He⁺ in a spherical cavity with a Robin wall: Temple and Lehmann bounds

In atomic units, H = −½∇² − 2/r acts in the 3D continuum region r < 1, with ∂ψ/∂r = −ψ at r = 1. Enclose E, the lowest level with ℓ = 1. Levels are counted within that sector.

Bounds, including intermediate ones, are rounded outwards (lower ones down, upper ones up). Gaps and percentages come from the printed numbers.

If E < ρ ≤ E₂, the second level, then (H − E)(H − ρ) ≥ 0. That gives Temple's E ≥ ⟨H⟩ − variance/(ρ − ⟨H⟩) whenever ⟨H⟩ < ρ. A polynomial with one node whose local energy Hψ/ψ is proved to exceed 14.3 shows that E₂ does too. Rounding down, take ρ = 14.

Put r = x and write the radial function as r f(x). On 0 < x < 1,
  Hf = [−x f″ − 4f′ − 4f]/(2x).
The measure is x⁴ dx, and f needs f′(1) = −2f(1). The first three basis functions are
  f₁ = 3 − 2x,  Hf₁ = −2/x + 4
  f₂ = 4x − 3x²,  Hf₂ = −8/x + 7 + 6x
  f₃ = 5x² − 4x³,  Hf₃ = −25 + 26x + 8x²
i, j | ⟨fᵢ, fⱼ⟩ | ⟨fᵢ, Hfⱼ⟩ | ⟨Hfᵢ, Hfⱼ⟩
1, 1 | 13/35 | 11/30 | 8/15
1, 2 | 9/28 | 37/105 | 31/30
2, 2 | 2/7 | 187/420 | 323/105
1, 3 | 71/252 | 1/3 | 281/210
2, 3 | 23/90 | 41/84 | 457/105
3, 3 | 23/99 | 733/1260 | 433/63

Alone, f₁ has ⟨H⟩ = 77/78 ≈ 0.9872 and variance 0.4614. Subtracting 0.4614/13.01 ≈ 0.0355 gives E ≥ 0.9517.
The 2×2 secular equation 165ε² − 2564ε + 2298 = 0 has roots 0.95494 and 14.585 (rounded up), so E ≤ 0.95494. Lehmann's vector, which maximizes the Temple bound, is near
  f = 31f₁ − 8f₂ = 93 − 94x + 24x²,
  Hf = 2/x + 68 − 48x,
with ⟨H⟩ = 3329/3486 ≈ 0.9549627 and variance 3.548e-4. Subtracting 3.548e-4/13.05 ≈ 0.0000272 gives E ≥ 0.9549355.
The 3×3 secular equation 638ε³ − 35217ε² + 400944ε − 351318 = 0 has roots 0.95494, 14.514 and 39.731 (rounded up), so E ≤ 0.95494. Lehmann's vector is near
  f = 722f₁ − 186f₂ + f₃ = 2166 − 2188x + 563x² − 4x³,
  Hf = 44/x + 1561 − 1090x + 8x²,
with ⟨H⟩ ≈ 0.9549869 and variance 6.655e-4. Subtracting 6.655e-4/13.05 ≈ 0.0000510 gives E ≥ 0.9549359.

More polynomials close the gap, which is given relative to Δ = E₂ − E ≈ 13.4:
functions | Ritz upper | Temple with Ritz's vector | Lehmann lower | gap/Δ | seconds
1 | 0.988 | 0.951 | 0.951 | 0.0028 | 0.001
2 | 0.9549396 | 0.9549309 | 0.9549359 | 2.8e-7 | 0.002
3 | 0.9549392 | 0.9549322 | 0.9549360 | 2.4e-7 | 0.003
4 | 0.954938100 | 0.954938086 | 0.954938088 | 9.0e-10 | 0.004

At ρ = 14, raising the lower bound from 0.9549360 to 0.954938088 closes 65% of the 3-function gap.

Local-energy bounds on the same level as the outer wall moves:
outer wall's r | lower | upper
0.7 | 2.878 | 2.879
0.9 | 1.377 | 1.378
1 | 0.954 | 0.955
1.3 | 0.249 | 0.250